Temple and Schur bounds for Cr₄ as a butterfly

All 4 sites are Cr³⁺ (s = 3/2). H = Σ J Sᵢ·Sⱼ over 5 bonds (model values, cm⁻¹):
J = 12 on 2–3, 2–4
J = 10 on 1–2, 1–3
J = 8 on 1–4
Bound E(S), the lowest energy of total spin S, and find the ground state's spin.

Bounds are rounded outwards (lower ones down, upper ones up), and the terms of Schur's sum are rounded up. Errors and differences come from the printed numbers.

With S(…) summing spins, H is H₀ = 12 S₂·S(3,4) + 10 S₁·S(2,3,4) plus V = −2 S₁·S₄. If S(3,4) and S(2,3,4) have spins a and b, H₀ has Kambe's levels ε = −6 a(a+1) + b(b+1) + 5 S(S+1) − 41.25. Also −2 S₁·S₄ ≥ −2×(3/2)×(3/2) = −4.5.

By Weyl, a sector's nth level is at least its nth ε − 4.5; ρ is this bound for n = 2. Its first Kambe state has ⟨H⟩ = η ≥ E, where each bond of V adds J × projection factors × the dot product of the groups it joins. V's squared elements w to other states follow from 6j symbols, and only nonzero ones are listed. Temple gives E ≥ η − Σw/(ρ − η) if η < ρ. The Schur complement gives E ≥ L if L < ρ and Σ w/(ε − 4.5 − L) ≤ η − L.

S = 0, 4 multiplets: (a, b) = (3, 3/2) at ε = −109.5, (2, 3/2) at −73.5, (1, 3/2) at −49.5, (0, 3/2) at −37.5.
  η = −109.5 − 2×(4/5)×(−15/4) = −103.5, and ρ = −78.
  To (2, 3/2) at −73.5: w = 2²×63/80 = 3.15
  Temple: E ≥ −103.5 − 3.15/25.5 ≥ −103.6236.
  Schur: L = −103.623 works, as 3.15/25.623 ≤ 0.12294 ≤ 0.123.

S = 1, 9 multiplets: (a, b) = (3, 3/2) at ε = −99.5, (3, 5/2) at −94.5, (2, 1/2) at −66.5, (2, 3/2) at −63.5, …
  η = −99.5 − 2×(4/5)×(−11/4) = −95.1, and ρ = −99.
  To (3, 5/2) at −94.5: w = 2²×9/25 = 1.44
  To (2, 1/2) at −66.5: w = 2²×7/8 = 3.5
  To (2, 3/2) at −63.5: w = 2²×847/2000 = 1.694
  To (2, 5/2) at −58.5: w = 2²×9/1000 = 0.036
  Temple fails, as η ≥ ρ.
  Schur: L = −99.3534 works, as 1.44/0.3534 + 3.5/28.3534 + 1.694/31.3534 + 0.036/36.3534 ≤ 4.07471 + 0.12345 + 0.05403 + 0.001 = 4.25319 ≤ 4.2534.

Diagonalization certifies −103.595685 ≤ E(0) ≤ −103.595684. Errors from that upper end, relative to η − E ≈ −103.5 + 103.595684 = 0.095684, with Schur and Ritz keeping the lowest Kambe states exactly:
  Weyl: ≥ −114 (10874%)
  Temple: ≥ −103.6236 (29%)
  1 state: ≥ −103.623 (29%), ≤ −103.5 (100%)
  2 states: ≥ −103.595739 (0.057%), ≤ −103.59518 (0.53%)
  3 states: ≥ −103.595686 (<0.01%), ≤ −103.595682 (<0.01%)

For other spins Weyl gives E(2) ≥ −84 from (3, 3/2), E(3) ≥ −54 from (3, 3/2), E(4) ≥ −9 from (3, 5/2), and no less for the rest. So S = 0 is lowest, by between −99.3534 + 103.595684 = 4.242284 and −95.1 + 103.595685 = 8.495685 cm⁻¹.